Stretching zero-point energy of PO₂

Consider the 2 bonds of PO₂, leaving out all other motion: 1 and 2 are O–P (1.472 Å, a = 2.3 Å⁻¹). With Δrᵢ a bond's extension and aᵢ its Morse parameter, let xᵢ = aᵢΔrᵢ ∈ ℝ, pᵢ = −i∂/∂xᵢ and yᵢ = 1 − exp(−xᵢ). Wilson's kinetic matrix and B3LYP/def2-TZVPP force constants, rounded and without couplings under 0.4%, give symmetric matrices g and f. In cm⁻¹, H = p·gp + y·fy, with

p·gp = 8.45(p₁² + p₂²) − 4p₁p₂,
y·fy = 44200(y₁² + y₂²) + 3300y₁y₂.

Bound its lowest eigenvalue E. All claims are about this model, not about experiment.

Bounds, including any figure marked "at least" or "at most", are rounded outwards (lower ones down, upper ones up); within lower bounds, ε and d·η/2 are rounded up, and the bonds' energies down, while the full N is shrunk slightly. The percentages below come from the printed numbers.

Uncoupled, each bond would be a Morse oscillator with energy √(gᵢᵢfᵢᵢ) − gᵢᵢ/4, in all 2·609.026 = 1218.052. Since |2gᵢⱼpᵢpⱼ| ≤ ε(gᵢᵢpᵢ² + gⱼⱼpⱼ²) for ε = |gᵢⱼ|/√(gᵢᵢgⱼⱼ), and likewise for f, paying for the cross terms leaves the shares (0.763, 0.763) of the gᵢᵢ and (0.962, 0.962) of the fᵢᵢ. So E ≥ 2·521.97 = 1043.94, and with one quantum in bond 1 the next level is at least 2078.22.

Completing a square with any vector field F(x) gives p·gp ≥ div F − F·g⁻¹F. Take F = N(y − η) for a matrix N with diagonal d, so that div F = Σdᵢ(1 − yᵢ), and put η = f⁻¹d/2. What remains is a quadratic form, and

E ≥ tr N − d·η/2 whenever f − Nᵀg⁻¹N ⪰ 0.

For N = diag(543.8, 543.8) that matrix has the pivots 7130, 4.36, and E ≥ 1087.6 − 3.23. The choice N = √(gf) makes the matrix vanish. Its trace is half the sum of the harmonic frequencies 1087.6, 1333.6, which before their rounding is at least 1210.631. It has d = (605.32, 605.32) and η = (0.00660, 0.00660), whose unrounded values give d·η/2 ≤ 3.996. A rounded version that passes the test exactly is N = [605.31, −61.5; −61.5, 605.31], which gives 1206.624.

From above, take the product of exp(−bᵢ(1 − mᵢ)xᵢ + bᵢyᵢ), with b = (72.32, 72.32) and means ⟨y⟩ = m = (0.00666, 0.00666). Its energy is 607.03 (kinetic) + 607.10 (variances) + 4.07 (m·fm). Ritz's method multiplies it by polynomials in y. Each distance below is to the best opposite bound, 1206.66517 or 1206.66569, relative to the anharmonic correction 3.996.

method | bound | distance | time
N diagonal | ≥ 1084.37 | 3060% | 30 ms
N full (4 entries) | ≥ 1206.635 | 0.77% | 2 ms
degree 0 (1 function) | ≤ 1218.3 | 291% | 20 ms
degree 2 (6 functions) | ≤ 1206.84 | 4.4% | 20 ms
degree 4 (15 functions) | ≤ 1206.6692 | 0.10% | 10 ms
degree 6 (28 functions) | ≤ 1206.66569 | 0.013% | 20 ms

Temple's inequality, with the variance 0.4415 at degree 6 and the next level's bound 2078.22, gives E ≥ 1206.66517. That beats the full N. So 1206.66517 ≤ E ≤ 1206.66569 for PO₂, and the uncoupled value is too high by at least 11.

Relative to the diagonal, bonds 1 and 2 are coupled by −0.237 in g and 0.037 in f, and their y's have correlation −0.138 in the Ritz state. Ignoring it costs at most 130 from below (N diagonal) and at most 12 from above (a product).

Gaps and ratios use the printed bounds unless stated. Intermediate decimals and uncertified values are each rounded from full precision. The final lower bound is from Temple's inequality. The rounded N that is printed proves less.